Is there a bond in the 2pσ state of BHe⁶⁺?

An electron in ℝ³ has H = −½Δ − 5/r_A − 2/r_B in atomic units, with A and B fixed R apart. In ξ = (r_A+r_B)/R and η = (r_B−r_A)/R, the level that becomes 2p in the united atom, 2pσ, has axial angular momentum m = 0, no node in ξ and one node in η. With its energy E(R), does W = E + 10/R have a well, or dip under its limit at infinite R?

Bounds are rounded outwards (lower ones down, upper ones up), with distances after "good to" rounded up. The percentage and the limit on t come from the printed numbers, and are rounded down.

1sσ and 2pσ never cross, so at large R they end at −25/2 (n = 1 on A) and −25/8 (n = 2 on A), 2pσ with parabolic numbers n₁ = 0, n₂ = 1. There W ≈ −25/8 + 8/R − 6/(5R²) − 12/(25R³) (uncertified), which repels at long range through the charges 2 and 4 of the fragments.

With E = −2p²/R², 2r_Ar_B(H−E) is the sum of X = −∂(ξ²−1)∂ + p²(ξ²−1) − 7Rξ on ξ > 1 and Y = −∂(1−η²)∂ + p²(1−η²) − 3Rη on |η| < 1. X's lowest eigenvalue α and Y's second β grow with p and cancel at the level, so 2pσ lies above a trial energy exactly when α + β > 0 there. On Laguerre and Legendre series, X and Y are diagonal plus a sum of squares. Dropping the squares beyond a cut gives exact floors under α and β, and zeroing the coefficients beyond it gives ceilings. At R = 2.7, cuts at N Laguerre and L Legendre terms give:
N | L | W ≥ | W ≤ | above −25/8?
2 | 3 | −12.24 | −0.12 | undecided
2 | 5 | −1.11 | −0.39 | yes
2 | 7 | −0.50 | −0.46 | yes

By the virial theorem the product RE falls as R grows, with slope −⟨−½Δ⟩. So a floor under E at R keeps W ≥ −25/8 inwards as far as (RE + 10)/(−25/8). From R = 25:
E(25) ≥ −3.21, so RW ≥ 25×(−3.21) + 10 = −70.25, good to 22.5.
E(22.5) ≥ −3.22, so RW ≥ 22.5×(−3.22) + 10 = −62.45, good to 20.
E(20) ≥ −3.23, so RW ≥ 20×(−3.23) + 10 = −54.6, good to 17.5.
E(17.5) ≥ −3.25, so RW ≥ 17.5×(−3.25) + 10 = −46.875, good to 15.
E(15) ≥ −3.27, so RW ≥ 15×(−3.27) + 10 = −39.05, good to 12.5.
E(12.5) ≥ −3.3, so RW ≥ 12.5×(−3.3) + 10 = −31.25, good to 10.
E(10) ≥ −3.34, so RW ≥ 10×(−3.34) + 10 = −23.4, good to 7.5.
E(7.5) ≥ −3.42, so RW ≥ 7.5×(−3.42) + 10 = −15.65, good to 5.1.
E(5.1) ≥ −3.57, so RW ≥ 5.1×(−3.57) + 10 = −8.207, good to 2.7.
E(2.7) ≥ −4.18, so RW ≥ 2.7×(−4.18) + 10 = −1.286, good to 0.5.
E(0.5) ≥ −7.22, so RW ≥ 0.5×(−7.22) + 10 = 6.39, which isn't negative.
These 11 steps (90 ms) prove W ≥ −25/8 for all R ≤ 25. They exclude neither a well above −25/8 nor one beyond 25. The 8/R alone would allow steps of 8/(25/8) ≈ 2.56; the first is 2.5, and the shortest but the last 2.2.

At R = 2.7, E ≤ −4.171 lies at least 1.04 under −25/8, which is at least 28% of the repulsion 10/2.7. Multiplying both charges by t and dividing R by t multiplies E by t² and the repulsion by t³, so 2pσ would dip under its limit for t < 0.28.